Classical Heisenberg spins on the chain, with J₁, J₂, J₄ and J₆

The infinite chain has a site at every integer x, and R is the distance between two sites. Each site has a classical unit vector S in three dimensions, and H = Σ J Sᵢ·Sⱼ, counting each pair once, with couplings labelled by symmetry class.

class | R² | example | pairs per site
1 | 1 | 0 to 1 | 1
2 | 4 | 0 to 2 | 1
4 | 16 | −3 to 1 | 1
6 | 36 | −4 to 2 | 1

Bound the ground-state energy per site, E₀, for (J₁, J₂, J₄, J₆) = (6, 1, −1, −1), (−10, −3, 1, −1), (−3, 1, 1, 1) and (20, 4, 1, −1).

Decimal bounds are rounded outwards (lower ones down, upper ones up). Gaps come from the printed bounds.

The Luttinger–Tisza method relaxes |S| = 1 on every site to ⟨|S|²⟩ = 1 on average. The energy is then a quadratic form in Fourier modes, so E₀ ≥ min λ(k), where λ is Λ = ½ Σ J e^(ik·r), summed over the separations r. Here k·r = ux.
Λ = J₁ cos u + J₂ cos 2u + J₄ cos 4u + J₆ cos 6u

Symmetric points of the zone give:
k₁ = 0°: J₁ + J₂ + J₄ + J₆
k₂ = 180°: J₂ + J₄ + J₆ − J₁

For (6, 1, −1, −1), in terms of each class's mean C = ⟨Sᵢ·Sⱼ⟩, the energy per site is E = 6C₁ + C₂ − C₄ − C₆ ≥ −9. A squared sum of the spins a, b, c, … of a cluster is never negative, and averaging it over the cluster's symmetry images constrains these means. Brackets give the classes of its pairs. Elaborate squares can do better than simple ones, but are listed only where they match the best bound from λ.
On the straight row a at 0, b at 1, c at 2 [ab, bc in class 1; ac in 2], ⟨|a + 2b + c|²⟩ = 6 + 8C₁ + 2C₂, so L₁ = 3 + 4C₁ + C₂ ≥ 0. So E + 7 = L₁ + 2(1 + C₁) + (1 − C₄) + (1 − C₆) ≥ 0.
In floating point, λ = 5, −7 at the symmetric points. The least found is −7, at k₂.
Collinear spins at azimuth k·r on the site at r, with k = 180°, all at polar angle 90° (as whenever none is given), have C = (−1, 1, 1, 1) and E = −7. So E₀ = −7. Relative to the size of the upper bound, the gaps were 29% (bonds) and 0 (squares). The lower bound used only ⟨|S|²⟩ = 1, so it holds for every mode. The uniform mode has eigenvalue 5, so at magnetization M, E ≥ −7 + 12M², and a field h ≥ 24, which adds −hM, saturates the spins.

For (−10, −3, 1, −1), E = −10C₁ − 3C₂ + C₄ − C₆ ≥ −15.
On the sites of L₁, ⟨|2b − a − c|²⟩ = 6 − 8C₁ + 2C₂, so L₂ = 3 − 4C₁ + C₂ ≥ 0.
On the straight row a at −2, b at 0, c at 2 [ab, bc in 2; ac in 4], ⟨|2b − a − c|²⟩ = 6 − 8C₂ + 2C₄, so L₃ = 3 − 4C₂ + C₄ ≥ 0. So E + 13 = L₂ + L₃ + 6(1 − C₁) + (1 − C₆) ≥ 0.
Here λ = −13, 7 at the symmetric points. The least found is −13, at k₁.
Collinear spins with k = 0° have C = (1, 1, 1, 1) and E = −13. So E₀ = −13. The gaps were 15% (bonds) and 0 (squares).

For (−3, 1, 1, 1), E = −3C₁ + C₂ + C₄ + C₆ ≥ −6.
On the straight row −4, 0, 2 [bc in 2; ab in 4; ac in 6], ⟨|2a + b + c|²⟩ = 6 + 2C₂ + 4C₄ + 4C₆, so L₄ = 3 + C₂ + 2C₄ + 2C₆ ≥ 0.
On the sites of L₃, L₅ = ⟨|a − b + c|²⟩ = 3 − 4C₂ + 2C₄ ≥ 0. So E + 77/20 = (3/4)L₂ + (9/20)L₄ + (1/20)L₅ + (1/10)(1 + C₆) ≥ 0.
Here λ = 0, 6 at the symmetric points. Along k = q, with t = cos q, λ = 32t⁶ − 40t⁴ + 12t² − 3t − 1, which is least at t = 0.8226. The least found is −3.7483, at k = 34.7°. A grid of N steps along each reciprocal period misses at most B(2π/N)²/8, where B sums bounds on Λ's second derivatives in those phases. With B = 59, the grids N = 8, 64, 8192 (refined only where needed, in interval arithmetic) have the least λ = −3.1213, −3.7427, −3.7483, and so prove E₀ ≥ −7.7, −3.814, −3.7484.
Coplanar spins with k = 34.7° have C = (0.822144, 0.351842, −0.752415, −0.881303) and E ≤ −3.7483. So −3.7484 ≤ E₀ ≤ −3.7483. The gaps were 60% (bonds), 2.7% (squares) and 0.0027% (Luttinger–Tisza, all from the grid and rounding).

For (20, 4, 1, −1), E = 20C₁ + 4C₂ + C₄ − C₆ ≥ −26.
On the straight row a at −2, b at 0, c at 2, d at 4 [ab, bc, cd in 2; ac, bd in 4; ad in 6], ⟨|b + d − a − c|²⟩ = 4 − 6C₂ + 4C₄ − 2C₆, so L₆ = 2 − 3C₂ + 2C₄ − C₆ ≥ 0.
On the straight row a at −1, b at 0, c at 1, d at 2 [ab, bc, cd in 1; ac, bd in 2; ad in a further class 3, with R² = 9], ⟨|a + 2b + 2c + d|²⟩ = 10 + 16C₁ + 8C₂ + 2C₃, so 5 + 8C₁ + 4C₂ + C₃ ≥ 0. On the straight row a at −2, b at −1, c at 0, d at 1, e at 2, f at 3 [ab, bc, cd, de, ef in 1; ac, bd, ce, df in 2; ad, be, cf in 3; ae, bf in 4; af in a further class 5, with R² = 25], ⟨|a + 2b + c − d − 2e − f|²⟩ = 12 + 14C₁ − 4C₂ − 8C₄ − 12C₃ − 2C₅, so 6 + 7C₁ − 2C₂ − 4C₄ − 6C₃ − C₅ ≥ 0. On the straight row a at −2, b at −1, c at 0, d at 1, e at 2, f at 3, g at 4 [ab, bc, cd, de, ef, fg in 1; ac, bd, ce, df, eg in 2; ad, be, cf, dg in 3; ae, bf, cg in 4; af, bg in 5; ag in 6], ⟨|2c + 4d + 2e − a − b − f − g|²⟩ = 28 + 28C₁ − 16C₂ − 6C₄ + 2C₆ − 24C₃ + 4C₅, so 14 + 14C₁ − 8C₂ − 3C₄ + C₆ − 12C₃ + 2C₅ ≥ 0. Adding these three with weights 24, 2 and 1 cancels C₃ and C₅ and leaves L₇ = 146 + 220C₁ + 84C₂ − 11C₄ + C₆ ≥ 0. So E + 16 = (128/135)L₆ + (11/135)L₇ + (56/27)(1 + C₁) + (2/15)(1 − C₆) ≥ 0.
Here λ = 24, −16 at the symmetric points. The least found is −16, at k₂.
Collinear spins with k = 180° have C = (−1, 1, 1, 1) and E = −16. So E₀ = −16. The gaps were 63% (bonds) and 0 (squares).